The best shape of cluster for the extended Hubbard model on the diamond-decorated square lattice at n = 1

Spin-½ electrons move on an infinite two-dimensional lattice with sites A, B, C, D and E in each cell. Each cell's bonds, with the far end's cell offset in brackets, are A–B, A–C, A–D, A–E, B–A(1,0), C–A(1,0), D–A(0,1), E–A(0,1). Coordination numbers are 8 for A, and 2 for B, C, D and E.

  H = Σ_bonds [−t T_ij + V q_i q_j] + Σ_sites (U/2) q_i²,

with T_ij = Σ_σ (c†_iσ c_jσ + h.c.) and q_i = n_i − 1. Here t = 1, V = 2 and U = 10. There is n = 1 electron per site, and e is the ground-state energy per site.

Which of these clusters of five sites gives the highest lower bound on e? Sites are named by position, so B10 is site B of cell (1,0).
  (a) A00 B00 D00 A01 A10
  (b) A00 B00 D00 A01 B01
  (c) A00 B00 C00 D00 A01
  (d) A00 B00 C00 D00 E00
  (e) A00 B00 C00 D00 A10

Bounds are rounded outwards (lower ones down, upper ones up). Gaps come from the printed numbers.

Averaging a ground state over the lattice's symmetries keeps its energy and gives equivalent terms equal means. The equivalent sites are B ~ C ~ D ~ E. So if a cluster operator h has the same total coefficient, for each type of term, as one cell of H, then 5e = ⟨h⟩, which is at least the lowest level λ of h over all sectors of particle number and Sᶻ. Particle–hole symmetry makes a chemical potential unnecessary. A cluster's means refer to the lowest state of h, or to a mixture if there are several. A cell has eight bonds, so with the sites numbered as listed, equal weights are:
cluster | bonds | shape | weight of a bond | of a site (A, B)
(a) | 12 13 25 34 | path | 2 | 1/3, 2
(b) | 12 13 34 45 | path | 2 | 1/2, 4/3
(c) | 12 13 14 45 | tree | 2 | 1/2, 4/3
(d) | 12 13 14 15 | star | 2 | 1, 1
(e) | 12 13 14 25 35 | 4-ring, one dangling site | 8/5 | 1/2, 4/3

Upper bounds come from trial states. Uncorrelated sites, filled at random so as to minimize just the on-site terms, have energy 0. A Hartree–Fock state (local spins up to 0.47, a net spin of 0.30 per site) gives e ≤ −0.3659. Separate strips holding 7/8 of the bonds, in matrix-product states of bond dimension 120, give e ≤ −0.3525. A gap is the distance from a lower bound to −0.3659, relative to the energy 0.3659 gained over the uncorrelated sites.

N lists the particle numbers in one optimal mixture, with uncertified probabilities.
cluster | equal weights | optimized weights | gap | N | seconds
(a) | −1.0340 | −0.9499 | 160% | 4 (0.024), 5 (0.952), 6 (0.024) | 0.2
(b) | −1.2200 | −0.9970 | 172% | 5 | 0.1
(c) | −1.1820 | −0.8879 | 143% | 4 (0.057), 5 (0.886), 6 (0.057) | 0.1
(d) | −0.9029 | −0.9029 | 147% | 5 | <0.1
(e) | −0.8507 | −0.7342 | 101% | 5 (0.99), others (0.01) | 0.1

Cluster (e) is best either way. Here a cluster with more bonds always gives the better optimized bound. Reweighting helps (c) most, by 0.2941.

The weights of (b) round to
  h = −2.05(T_12 + T_45)/2 − 5.95(T_13 + T_34)/2 + 5(q_1² + q_4²)/2 + 0.86(q_2² + q_5²)/2 + 19.14 q_3² − 0.98(q_1 q_2 + q_4 q_5)/2 + 16.98(q_1 q_3 + q_3 q_4)/2.
With 0, 1, 2, … electrons the lowest levels are about 41.00, 4.21, −2.46, −3.74, −4.72, −4.985, −4.72, −3.74, −2.46, 4.21, 41.00. The proved minimum gives e ≥ −4.9846/5 ≥ −0.9970.

The weights of (c) round to
  h = −3.61(T_12 + T_13)/2 − 3.42 T_14 − 0.97 T_45 + 5.04 q_1² − 0.04 q_5² + 3.89(q_2² + q_3²)/2 + 16.11 q_4² + 2.46(q_1 q_2 + q_1 q_3)/2 + 5.16 q_1 q_4 + 8.38 q_4 q_5.
The levels are about 41.00, 10.64, 0.19, −2.72, −4.439, −4.440, −4.439, −2.72, 0.19, 10.64, 41.00. The proved minimum gives e ≥ −4.4396/5 ≥ −0.8880. A separate certificate, not shown, has less rounded coefficients, and its own minimum over all particle numbers gives −0.8879.

For (e), h is the sum over rows of the coefficient times the average of the operators.
operators | equal share | mean at equal shares (uncertified) | optimized coefficient, rounded
T_ij, total −8:
  T_12, T_13 | 2/5 | 0.59 | −3.96
  T_14 | 1/5 | 1.21 | −0.87
  T_25, T_35 | 2/5 | 0.93 | −3.17
q_i² on A, total 5:
  q_1² | 1/2 | 0.23 | 4.15
  q_5² | 1/2 | 0.20 | 0.85
q_i² on B, C, D and E, total 20:
  q_2², q_3² | 2/3 | 0.14 | 20.06
  q_4² | 1/3 | 0.13 | −0.06
q_i q_j, total 16:
  q_1 q_2, q_1 q_3 | 2/5 | −0.05 | 10.27
  q_1 q_4 | 1/5 | −0.13 | −1.28
  q_2 q_5, q_3 q_5 | 2/5 | −0.09 | 7.01
The levels are about 41.00, 20.81, 2.50, −2.74, −3.673, −3.671, −3.673, −2.74, 2.50, 20.81, 41.00. The proved minimum gives e ≥ −3.6728/5 ≥ −0.7346. A separate certificate with less rounded coefficients gives −0.7342. Equal weights let ⟨T_14⟩ exceed ⟨T_12⟩ by 0.62, and the optimum brings both to about 0.76.

The gap 0.3683 of (e) splits among the terms of H by the difference of their uncertified means:
term | coefficient per site | mean in the bound | in the best trial state | part of the gap
T_ij | −1.6 | 0.760 | 0.420 | 0.544
q_i² on A | 1 | 0.184 | 0.181 | −0.003
q_i² on B, C, D and E | 4 | 0.125 | 0.049 | −0.304
q_i q_j | 3.2 | −0.063 | −0.022 | 0.131

Two shapes can share H, each adding its own λ. Pairing (e) with (d) gives −0.7230, and pairing it with (a), (b) or (c) gains nothing at this precision.

Result: −0.7230 ≤ e ≤ −0.3659, a gap of 98%. The lower bound comes from pairing (e) with (d), by a separate certificate that is not shown.

With U and V tripled, the optimized bounds become (a) −0.3548, (b) −0.3611, (c) −0.3178, (d) −0.4141 and (e) −0.2897, so the lead is unchanged.